Two-electron density-matrix bounds for triplet HOP, (8e, 7o)

The model geometry, chosen for the triplet, is Cs, with these bond lengths in Å: P–O 1.65; O–H 0.97. Angle: H–O–P 114°. H is the Coulomb Hamiltonian of 8 electrons in the 7 natural orbitals of a ³A″ CASSCF/cc-pVDZ solution, with 8 inner orbitals (7 a′, 1 a″) kept full. This finite model is defined by its integrals in double precision, and its lower bounds say nothing about the continuum.

Orbitals (Cs labels; main atomic weights):
1 (a″): O 2pπ
2 (a′): σ(O–H); O 2p 65%, H 1s 27%
3 (a′): σ(P–O); O 2p 68%, P 3p 26%
4 (a″): P 3pπ
5 (a′): P 3p
6 (a′): σ*(P–O); P 3p 48%, O 2p 15%, non-valence 23%
7 (a′): σ*(O–H); H 1s 58%, O 2p 24%, non-valence 10%

The determinant Φ with occupations |2221100⟩ and unpaired spins up lies at −416.1555 hartree. E is H's lowest triplet eigenvalue, in millihartree (mEh) from there, and −E will be called the correlation energy. How closely does each positivity condition bound E, and what does it forbid?

Energy bounds are rounded outwards (lower ones down, upper ones up). The gaps and percentages that follow come from the printed numbers, and are rounded down where marked ≥.

⟨H⟩ is linear in the one- and two-electron density matrices (the moments), so its minimum under conditions that every state obeys is a lower bound, here certified in interval arithmetic. The minimizing moments are called the optimum. With annihilators a, occupations n = a†a and their total N, ⟨B†B⟩ ≥ 0 for any linear combination B of monomials aa (D), a†a† (Q) or a†a (G). For aaa (T1) or a†aa (T2), the three-electron terms cancel in ⟨B†B + BB†⟩ ≥ 0. With S_z = S = 1, the sum rules are ⟨X(N↑ − 5)⟩ = ⟨X(N↓ − 3)⟩ = ⟨XS₊⟩ = 0 for X = 1 or a†a. They fix 10 ↑↑, 15 ↑↓ and 3 ↓↓ electron pairs, and 1, 8 and 6 hole pairs. The 923 distinct moments fill blocks of these sizes.
operators | A′ | A″
D, Q, ΔS_z = 0 | 29 | 20
D, Q, ΔS_z = ±1 | 11 | 10
G, ΔS_z = 0 | 58 | 40
G, ΔS_z = ±1 | 29 | 20
T1, ΔS_z = ±1/2 | 75 | 72
T1, ΔS_z = ±3/2 | 15 | 20
T2, ΔS_z = ±1/2 | 260 | 230
T2, ΔS_z = ±3/2 | 75 | 72

H couples Φ by V = 170 mEh to a function with occupations |2201120⟩ that lies Δ = 1813 above it, so those two alone reach about Δ/2 − √(V² + Δ²/4) = −16. Full CI (298 ³A″ functions) gives a state Ψ with the leading weights |2221100⟩ 0.973, |2201120⟩ 0.0066, |2021102⟩ 0.0063, |2111111⟩ 0.0039, |1212110⟩ 0.0036, |2021111⟩ 0.00087 and occupations 1.994, 1.977, 1.974, 1.005, 1.000, 0.026, 0.023. Ψ proves E ≤ −60.1725 and is numerically exact, so a lower bound's gap to that is its own slack. Among cheaper upper bounds, CISD (93 functions) gives −58.70, CISDT (218 functions) gives −59.11 and CISDTQ (289 functions) gives −60.1618, with excitations counted by orbital occupations.

In the ladder, Pauli caps each spin orbital at one electron. An eigenvalue is the least value of a condition's mean square over B with coefficients of norm 1, and the last column has those below −10⁻⁵ of the next two conditions, at each optimum.
conditions | E ≥ | gap | gap over −E | seconds | eigenvalues
D | −3865 | 3804.8275 | 6323% | 0.3 | Q −3.0, G −13
D+Pauli | −2975 | 2914.8275 | 4844% | 0.2 | Q −1.0, G −5.3
DQ | −292 | 231.8275 | 385% | 0.3 | G −0.61, T1 −0.21
DG | −64.76 | 4.5875 | 7.6% | 0.5 | Q −0.0097, T1 −0.0096
DQG | −62.68 | 2.5075 | 4.2% | 0.5 | T1 −0.0018, T2 −0.0027
DQG+T1 | −60.974 | 0.8015 | 1.3% | 1 | T2 −0.00043
DQG+T2 | −60.3035 | 0.1310 | 0.22% | 6.4 | –
DQG+T1+T2 | −60.3030 | 0.1305 | 0.22% | 7.2 | –

D alone lets orbital 4 [P 3pπ] hold 3.39 electrons, and Pauli closes 23% of the D gap.

The D+Pauli optimum violates Q, for example on orbitals 4 [P 3pπ] and 5 [P 3p]. For B = a†₄↓a†₅↑, B†B = (1−n₄↓)(1−n₅↑) = 1 − n₄↓ − n₅↑ + n₄↓n₅↑ has the mean 0.001 in Ψ, but −0.793 in that optimum. In all, Q closes 92% of the D+Pauli gap. Imposing this inequality alone gives E ≥ −2903, or 2.7% of the gain from Q. All of Q on these 2 orbitals gives E ≥ −2680, or 11% of that gain.

The DQ optimum violates G, for example on orbitals 1 [O 2pπ] and 5 [P 3p]. For B = a†₁↑a₅↓, B†B = (1−n₁↑)n₅↓ = n₅↓ − n₁↑n₅↓ has the rounded mean 0.000 in Ψ, but −0.085 in that optimum. In all, G closes 99% of the DQ gap. Imposing this inequality alone gives E ≥ −290, or 0.9% of the gain from G. All of G on these 2 orbitals gives E ≥ −289, or 1.3% of that gain.

The DG optimum violates Q, for example on orbitals 1 [O 2pπ], 2 [σ(O–H)] and 7 [σ*(O–H)]. Take B₁ = a†₇↑a†₇↓, B₂ = a†₂↑a†₂↓ and B₃ = a†₁↑a†₁↓.
rounded mean of | Ψ | DG
B₁†B₁ = (1−n₇↑)(1−n₇↓) = 1 − n₇↑ − n₇↓ + n₇↑n₇↓ | 0.9853 | 0.9845
B₂†B₂ = (1−n₂↑)(1−n₂↓) = 1 − n₂↑ − n₂↓ + n₂↑n₂↓ | 0.0076 | 0.0067
B₃†B₃ = (1−n₁↑)(1−n₁↓) = 1 − n₁↑ − n₁↓ + n₁↑n₁↓ | 0.0003 | 0.0002
B₁†B₂ = a₇↓a₇↑a†₂↑a†₂↓ = a†₂↑a†₂↓a₇↓a₇↑ | −0.0797 | −0.0858
B₁†B₃ = a₇↓a₇↑a†₁↑a†₁↓ = a†₁↑a†₁↓a₇↓a₇↑ | −0.0097 | −0.0310
B₂†B₃ = a₂↓a₂↑a†₁↑a†₁↓ = a†₁↑a†₁↓a₂↓a₂↑ | 0.0010 | 0.0002
For B = B₁ + 6B₂ + 6B₃, the last column gives ⟨B†B⟩ = 0.9845 + 36×0.0067 + 36×0.0002 − 12×0.0858 − 12×0.0310 + 72×0.0002 = −0.1543, against 0.2689 in Ψ. In all, Q closes 45% of the DG gap. Imposing this 3×3 block alone gives E ≥ −64.54, or 11% of the gain from Q. All of Q on these 3 orbitals gives E ≥ −64.52, or 12% of that gain.

The DQG optimum violates T1, for example on orbitals 2 [σ(O–H)], 3 [σ(P–O)], 6 [σ*(P–O)] and 7 [σ*(O–H)]. Take B₁ = a₇↓a₇↑a₃↑, B₂ = a₇↓a₆↑a₂↑ and B₃ = a₇↓a₆↑a₃↑ (braces are anticommutators).
rounded mean of | Ψ | DQG
{B₁†, B₁} = n₃↑n₇↑n₇↓ + (1−n₃↑)(1−n₇↑)(1−n₇↓) = 1 − n₃↑ − n₇↑ − n₇↓ + n₃↑n₇↑ + n₃↑n₇↓ + n₇↑n₇↓ | 0.01668 | 0.01714
{B₂†, B₂} = n₂↑n₆↑n₇↓ + (1−n₂↑)(1−n₆↑)(1−n₇↓) | 0.00367 | 0.00332
{B₃†, B₃} = n₃↑n₆↑n₇↓ + (1−n₃↑)(1−n₆↑)(1−n₇↓) | 0.00096 | 0.00099
{B₁†, B₂} = [n₇↓ + (1−n₇↓)]a†₃↑a†₇↑a₆↑a₂↑ = a†₃↑a†₇↑a₆↑a₂↑ | 0.00735 | 0.00778
{B₁†, B₃} = [n₃↑n₇↓ − (1−n₃↑)(1−n₇↓)]a†₇↑a₆↑ = −(1 − n₃↑ − n₇↓)a†₇↑a₆↑ | 0.00343 | 0.00370
{B₂†, B₃} = [n₆↑n₇↓ − (1−n₆↑)(1−n₇↓)]a†₂↑a₃↑ = −(1 − n₆↑ − n₇↓)a†₂↑a₃↑ | 0.00131 | 0.00082
For B = B₁ − 2B₂ − 2B₃, the last column gives ⟨B†B + BB†⟩ = 0.01714 + 4×0.00332 + 4×0.00099 − 4×0.00778 − 4×0.00370 + 8×0.00082 = −0.00498, against 0.00256 in Ψ. In all, T1 closes 68% of the DQG gap. Imposing this 3×3 block alone gains next to nothing. All of T1 on these 4 orbitals gives E ≥ −62.28, or 23% of the gain from T1.

The DQG optimum violates T2, for example on orbitals 2 [σ(O–H)], 3 [σ(P–O)], 6 [σ*(P–O)] and 7 [σ*(O–H)]. Take B₁ = a†₇↑a₆↓a₂↓ and B₂ = a†₇↑a₇↓a₃↓.
rounded mean of | Ψ | DQG
{B₁†, B₁} = n₂↓n₆↓(1−n₇↑) + (1−n₂↓)(1−n₆↓)n₇↑ = n₇↑ + n₂↓n₆↓ − n₂↓n₇↑ − n₆↓n₇↑ | 0.0157 | 0.0157
{B₂†, B₂} = n₃↓(1−n₇↑)n₇↓ + (1−n₃↓)n₇↑(1−n₇↓) | 0.0034 | 0.0026
{B₁†, B₂} = [(1−n₇↑) + n₇↑]a†₂↓a†₆↓a₇↓a₃↓ = a†₂↓a†₆↓a₇↓a₃↓ | 0.0069 | 0.0071
In the last column the cross term's size exceeds the Cauchy–Schwarz limit √(0.0157×0.0026) = 0.0064. For B = B₁ − 2B₂, ⟨B†B + BB†⟩ = 0.0157 + 4×0.0026 − 4×0.0071 = −0.0023, against 0.0017 in Ψ. In all, T2 closes 95% of the DQG gap. Imposing this 2×2 block alone gains next to nothing. All of T2 on these 4 orbitals gives E ≥ −61.849, or 35% of the gain from T2.

The DQG+T1 optimum violates T2, for example on orbitals 2 [σ(O–H)], 3 [σ(P–O)], 6 [σ*(P–O)] and 7 [σ*(O–H)]. Take B₁ = a†₂↓a₇↑a₃↑, B₂ = a†₆↓a₇↑a₆↑ and B₃ = a†₇↓a₇↑a₆↑.
rounded mean of | Ψ | DQG+T1
{B₁†, B₁} = (1−n₂↓)n₃↑n₇↑ + n₂↓(1−n₃↑)(1−n₇↑) = n₂↓ − n₂↓n₃↑ − n₂↓n₇↑ + n₃↑n₇↑ | 0.01628 | 0.01675
{B₂†, B₂} = n₆↑(1−n₆↓)n₇↑ + (1−n₆↑)n₆↓(1−n₇↑) | 0.00329 | 0.00322
{B₃†, B₃} = n₆↑n₇↑(1−n₇↓) + (1−n₆↑)(1−n₇↑)n₇↓ | 0.00202 | 0.00193
{B₁†, B₂} = [n₇↑ + (1−n₇↑)]a†₃↑a†₆↓a₆↑a₂↓ = a†₃↑a†₆↓a₆↑a₂↓ | 0.00118 | 0.00124
{B₁†, B₃} = [n₇↑ + (1−n₇↑)]a†₃↑a†₇↓a₆↑a₂↓ = a†₃↑a†₇↓a₆↑a₂↓ | 0.00540 | 0.00550
{B₂†, B₃} = −[n₆↑n₇↑ − (1−n₆↑)(1−n₇↑)]a†₇↓a₆↓ = (1 − n₆↑ − n₇↑)a†₇↓a₆↓ | −0.00036 | −0.00047
For B = B₁ − B₂ − 3B₃, the last column gives ⟨B†B + BB†⟩ = 0.01675 + 0.00322 + 9×0.00193 − 2×0.00124 − 6×0.00550 − 6×0.00047 = −0.00096, against 0.00083 in Ψ. In all, T2 closes 84% of the DQG+T1 gap. Imposing this 3×3 block alone gives E ≥ −60.964, or 1.5% of the gain from T2. All of T2 on these 4 orbitals gives E ≥ −60.944, or 4.5% of that gain.

The optima's moments, here and above, are uncertified. In this selection, n with no arrow counts both spins, and S is an orbital's spin.
rounded mean of | Ψ | DQG+T1+T2 | DQG+T1 | DQG | DQ
n₁ | 1.994 | 1.994 | 1.993 | 1.992 | 1.757
n₂ | 1.977 | 1.977 | 1.977 | 1.976 | 1.857
n₃ | 1.974 | 1.974 | 1.973 | 1.972 | 1.817
n₄ | 1.005 | 1.005 | 1.006 | 1.006 | 1.029
n₅ | 1.000 | 1.000 | 1.000 | 1.001 | 1.095
n₆ | 0.026 | 0.026 | 0.027 | 0.028 | 0.206
n₇ | 0.023 | 0.023 | 0.023 | 0.025 | 0.239
a†₆↑a†₆↓a₃↓a₃↑ | −0.081 | −0.081 | −0.083 | −0.085 | −0.242
a†₇↑a†₇↓a₂↓a₂↑ | −0.080 | −0.080 | −0.080 | −0.083 | −0.159
a†₇↑a†₇↓a₃↓a₃↑ | −0.014 | −0.014 | −0.014 | −0.016 | −0.031
S₄·S₅ | 0.248 | 0.248 | 0.248 | 0.248 | 0.160
S₃·S₆ | −0.006 | −0.006 | −0.006 | −0.006 | 0.012

So −60.3030 ≤ E ≤ −60.1725. CISD provably holds at least 58.70/62.68 ≥ 93.6% of the correlation energy by DQG, and 58.70/60.3030 ≥ 97.3% by DQG+T1+T2.